How much do the electrons of Y³³⁺ repel?

Y³³⁺ (carbon-like yttrium) has 6 electrons and a fixed nucleus, with H = Σᵢ(−½∇ᵢ² − 39/rᵢ) + W (continuum, nonrelativistic, atomic units), where W sums 1/rᵢⱼ over 15 pairs. Bound ⟨W⟩ and ⟨Σ1/rᵢ⟩ in an exact ground state, of energy E.

Bounds are rounded outwards (lower ones down, upper ones up). The gap and percentages come from the printed numbers.

The Hartree–Fock determinant 1s² 2s² 2p² ³P gives E ≤ −2157.3. So for any number t, a lower bound L on H + tW gives, in the ground state, t⟨W⟩ ≥ L − E ≥ L + 2157.3. Smearing the 6 electrons to Gaussians of width s lowers their repulsion, and their difference from a screening charge (charges q shaped like exp(−r²/a²)) has a positive Coulomb energy. Dropping that square gives Onsager's inequality W ≥ Σᵢu(rᵢ) − D, with u(r) = maxₛ[Σq erf(r/√(a² + s²))/r − 1/(√(2π)s)] and D = ΣΣqq′/√(π(a² + a′²)). That leaves independent electrons, whose lowest levels we add up. At t = 0, (q, a) = (1.43, 0.038), (1.92, 0.091), (2.63, 0.18) gives D ≤ 135.70 (the unrounded sum of self-energies near 21.5, 16.2, 15.3 and cross terms near 31.4, 23.1, 28.2). At a few radii, with one term for each Gaussian and the smeared electron's self-energy last, adding the terms as rounded:

r | best s | u(r) | screened charge 39 − ru
0.02 | 0.030 | 31.5 + 22.3 + 16.2 − 13.3 = 56.7 | 37.9
0.05 | 0.040 | 22.9 + 20.1 + 15.7 − 10.0 = 48.7 | 36.6
0.1 | 0.062 | 13.6 + 15.4 + 14.3 − 6.4 = 36.9 | 35.3
0.2 | 0.11 | 7.0 + 9.1 + 10.8 − 3.6 = 23.3 | 34.3

Lower bounds on the filled levels of −½∇² − 39/r + u are 1s² −708.73, 2s² −160.40, 2p² −156.92, so E ≥ −2052.10 − 135.70 ≥ −2187.8. That gap, 30.5 or 1.4% of the upper bound's size, gets divided by t, so t can't be small, while a large t distorts the atom.

The ground state's kinetic energy is |E| (virial theorem), so rescaling it gives the sharper 2|E| − t⟨W⟩ ≤ 2√(|E||L|). As |E| − √(|E||L|) grows with |E| here, 2157.3 may stand for |E|. The table shows both versions.

t | L | ⟨W⟩, plain | ⟨W⟩, rescaled
−1 | −2281.5 | ≤ 125 | ≤ 123
−0.95 | −2276.8 | ≤ 126 | ≤ 125
−0.7 | −2253.1 | ≤ 137 | ≤ 136
−0.5 | −2234.2 | ≤ 154 | ≤ 153
−0.2 | −2206.3 | ≤ 245 | ≤ 244
0.7 | −2124.5 | ≥ 46 | ≥ 47
1.5 | −2054.6 | ≥ 68 | ≥ 69
2 | −2012.2 | ≥ 72 | ≥ 73
3 | −1930.6 | ≥ 75 | ≥ 77
5 | −1780.8 | ≥ 75 | ≥ 78
7 | −1652.4 | ≥ 72 | ≥ 76

At t = −1, the repulsion is gone, and L = −39²(2/2 + 4/8). Hence ⟨W⟩ ≤ 2(2157.3 − √(2157.3 × 2281.5))/(−1) ≤ 123.

At t = 5, with u and D multiplied by 6, (q, a) = (1.61, 0.043), (1.7, 0.12), (2.64, 0.25) gives 6D ≤ 637.05 (the unrounded sum of self-energies near 144, 57.6, 66.7 and cross terms near 145, 113, 110) and, per electron, the lower bounds 1s² −501.59, 2s² −41.63, 2p² −28.64, so H + tW ≥ −1143.72 − 637.05 ≥ −1780.8. Hence ⟨W⟩ ≥ 2(2157.3 − √(2157.3 × 1780.8))/5 ≥ 78.

So 78 ≤ ⟨W⟩ ≤ 123, around the determinant's 121. The width is 37% of that value and 1.5 times the energy gap, and rescaling removed 10% of the plain interval. The virial theorem also gives 39⟨Σ1/rᵢ⟩ = ⟨W⟩ + 2|E|, so ⟨Σ1/rᵢ⟩ is between (78 + 4314.6)/39 ≥ 112.6 and (123 + 4375.6)/39 ≤ 115.4. The determinant has 2 × 38.60 + 2 × 9.15 + 2 × 9.12 ≈ 113.7, subshell by subshell. The ratio of repulsion to nuclear attraction, ⟨W⟩/(⟨W⟩ + 2|E|), lies between 0.017 and 0.028.